Anticommuting sets for the transverse-field Ising model on a square with a triangular roof

Each site has a spin ½ with Pauli matrices X, Y, Z, and a string is a product of these. Enclose the lowest eigenvalue E₀ of
  (a) H = −Z₁Z₂ − Z₁Z₄ − 2Z₁Z₅ − Z₂Z₃ − 2Z₂Z₅ − Z₃Z₄ − 3X₁ − 3X₂ − 3X₃ − 3X₄ − 2X₅
  (b) H = Z₁Z₂ + Z₁Z₄ + Z₁Z₅ + Z₂Z₃ + Z₂Z₅ + Z₃Z₄ − 5X₁ − 5X₂ − 5X₃ − 5X₄ − 5X₅

Bounds are rounded outwards (lower ones down, upper ones up). Percentages come from the rounded numbers as printed.

(a) Giving each term its own lowest eigenvalue, E₀ ≥ −22. These terms anticommute:
  Z₁Z₂ with X₁, X₂
  Z₁Z₄ with X₁, X₄
  Z₁Z₅ with X₁, X₅
  Z₂Z₃ with X₂, X₃
  Z₂Z₅ with X₂, X₅
  Z₃Z₄ with X₃, X₄
A sum Σ aP of mutually anticommuting strings squares to Σ a², so it is at least −√(Σ a²). Splitting the terms into such groups,
  −3X₁ − Z₁Z₂ ≥ −√(9 + 1) = −√10
  −3X₂ − 2Z₂Z₅ ≥ −√(9 + 4) = −√13
  −3X₃ − Z₃Z₄ ≥ −√(9 + 1) = −√10
  −3X₄ − Z₁Z₄ ≥ −√(9 + 1) = −√10
  −2X₅ − 2Z₁Z₅ ≥ −√(4 + 4) = −2√2
  −Z₂Z₃ ≥ −1
and E₀ ≥ −1 − 2√2 − 3√10 − √13 ≥ −16.9209.

Putting a = ⟨P⟩ gives Σ⟨P⟩² ≤ 1 on any such set. These inequalities can be added with weights, even where the sets overlap. The weighted sets
  2 × {Z₁Z₂, X₁}
  2 × {Z₂Z₃, X₃}
  2 × {Z₁Z₄, X₄}
  1 × {Z₃Z₄, X₃}
  1 × {Z₃Z₄, X₄}
  1 × {Z₁Z₅, X₁}
  2 × {Z₁Z₅, X₅}
  3 × {Z₂Z₅, X₂}
add up to 2⟨Z₁Z₂⟩² + 2⟨Z₁Z₄⟩² + 3⟨Z₁Z₅⟩² + 2⟨Z₂Z₃⟩² + 3⟨Z₂Z₅⟩² + 2⟨Z₃Z₄⟩² + 3⟨X₁⟩² + 3⟨X₂⟩² + 3⟨X₃⟩² + 3⟨X₄⟩² + 2⟨X₅⟩² ≤ 14. By Cauchy–Schwarz, with each squared coupling divided by its coefficient in that sum,
  ⟨H⟩² ≤ 14·(1/2 + 1/2 + 4/3 + 1/2 + 4/3 + 1/2 + 9/3 + 9/3 + 9/3 + 9/3 + 4/2) = 784/3,
so E₀ ≥ −28√3/3 ≥ −16.1659.

For an upper bound, take these blocks side by side (unnormalized, with Z = 1 on ↑):
  7|↑↑↑⟩ + 3|↑↑↓⟩ + 4|↑↓↑⟩ + 4|↑↓↓⟩ + 4|↓↑↑⟩ + 4|↓↑↓⟩ + 3|↓↓↑⟩ + 7|↓↓↓⟩ on sites 1, 2 and 5, with ⟨X₁⟩ = ⟨X₂⟩ = 8/9, ⟨Z₁⟩ = ⟨Z₂⟩ = 0, ⟨X₅⟩ = 37/45, ⟨Z₁Z₂⟩ = 13/45, ⟨Z₁Z₅⟩ = ⟨Z₂Z₅⟩ = 4/9
  5|↑↑⟩ + 4|↑↓⟩ + 4|↓↑⟩ + 5|↓↓⟩ on sites 3 and 4, with ⟨X₃⟩ = ⟨X₄⟩ = 40/41, ⟨Z₃⟩ = ⟨Z₄⟩ = 0, ⟨Z₃Z₄⟩ = 9/41
A term's mean is the product of its parts' means in the blocks. This gives ⟨H⟩ = −13/45 − 2·(4/9) − 2·(4/9) − 9/41 − 3·(8/9) − 3·(8/9) − 3·(40/41) − 3·(40/41) − 2·(37/45) ≤ −15.1176.

Hence −16.1659 ≤ E₀ ≤ −15.1176, a gap of 6.9% of the trial energy's depth below the spectrum's mean (at 0). Numerically (uncertified) E₀ ≈ −15.3632, so the lower bound has 77% of the slack. In the numerical ground state the sets have Σ⟨P⟩² ≈ 0.86, 0.97, 0.97, 0.96, 0.96, 0.95, 0.87, 0.95. Equality in the bound would need, among other things, ⟨Z₃Z₄⟩ ≈ 0.43, ⟨Z₁Z₄⟩ ≈ 0.43 and ⟨Z₂Z₃⟩ ≈ 0.43, where that state has 0.20, 0.22 and 0.22.

(b) Term by term, E₀ ≥ −31. Grouping the terms,
  −5X₁ + Z₁Z₂ ≥ −√(25 + 1) = −√26
  −5X₂ + Z₂Z₃ ≥ −√(25 + 1) = −√26
  −5X₃ + Z₃Z₄ ≥ −√(25 + 1) = −√26
  −5X₄ + Z₁Z₄ ≥ −√(25 + 1) = −√26
  −5X₅ + Z₁Z₅ ≥ −√(25 + 1) = −√26
  Z₂Z₅ ≥ −1
and E₀ ≥ −1 − 5√26 ≥ −26.4951.

The weighted sets
  2 × {Z₁Z₂, X₁}
  2 × {Z₂Z₃, X₂}
  1 × {Z₂Z₃, X₃}
  3 × {Z₁Z₄, X₄}
  2 × {Z₃Z₄, X₃}
  1 × {Z₁Z₅, X₁}
  2 × {Z₁Z₅, X₅}
  1 × {Z₂Z₅, X₂}
  1 × {Z₂Z₅, X₅}
add up to 2⟨Z₁Z₂⟩² + 3⟨Z₁Z₄⟩² + 3⟨Z₁Z₅⟩² + 3⟨Z₂Z₃⟩² + 2⟨Z₂Z₅⟩² + 2⟨Z₃Z₄⟩² + 3⟨X₁⟩² + 3⟨X₂⟩² + 3⟨X₃⟩² + 3⟨X₄⟩² + 3⟨X₅⟩² ≤ 15. By Cauchy–Schwarz,
  ⟨H⟩² ≤ 15·(1/2 + 1/3 + 1/3 + 1/3 + 1/2 + 1/2 + 25/3 + 25/3 + 25/3 + 25/3 + 25/3) = 1325/2,
so E₀ ≥ −5√106/2 ≥ −25.7391.

For an upper bound, take these blocks side by side:
  4|↑↑↑⟩ + 5|↑↑↓⟩ + 5|↑↓↑⟩ + 5|↑↓↓⟩ + 5|↓↑↑⟩ + 5|↓↑↓⟩ + 5|↓↓↑⟩ + 4|↓↓↓⟩ on sites 1, 2 and 5, with ⟨X₁⟩ = ⟨X₂⟩ = ⟨X₅⟩ = 90/91, ⟨Z₁⟩ = ⟨Z₂⟩ = 0, ⟨Z₁Z₂⟩ = ⟨Z₁Z₅⟩ = ⟨Z₂Z₅⟩ = −9/91
  |↑↑⟩ + |↑↓⟩ + |↓↑⟩ + |↓↓⟩ on sites 3 and 4, with ⟨X₃⟩ = ⟨X₄⟩ = 1, ⟨Z₃⟩ = ⟨Z₄⟩ = ⟨Z₃Z₄⟩ = 0
This gives ⟨H⟩ = −9/91 − 9/91 − 9/91 − 5·(90/91) − 5·(90/91) − 5 − 5 − 5·(90/91) = −2287/91 ≤ −25.1318.

Hence −25.7391 ≤ E₀ ≤ −25.1318, a gap of 2.4% of the trial energy's depth below the spectrum's mean (at 0). Numerically E₀ ≈ −25.2885, so the lower bound has 74% of the slack. In the ground state the sets have Σ⟨P⟩² ≈ 0.98, 0.98, 0.99, 0.99, 0.99, 0.98, 0.99, 0.98, 0.99. Equality in the bound would need, among other things, ⟨Z₂Z₅⟩ ≈ −0.29, ⟨Z₁Z₂⟩ ≈ −0.29 and ⟨Z₃Z₄⟩ ≈ −0.29, where that state has −0.09, −0.09 and −0.10.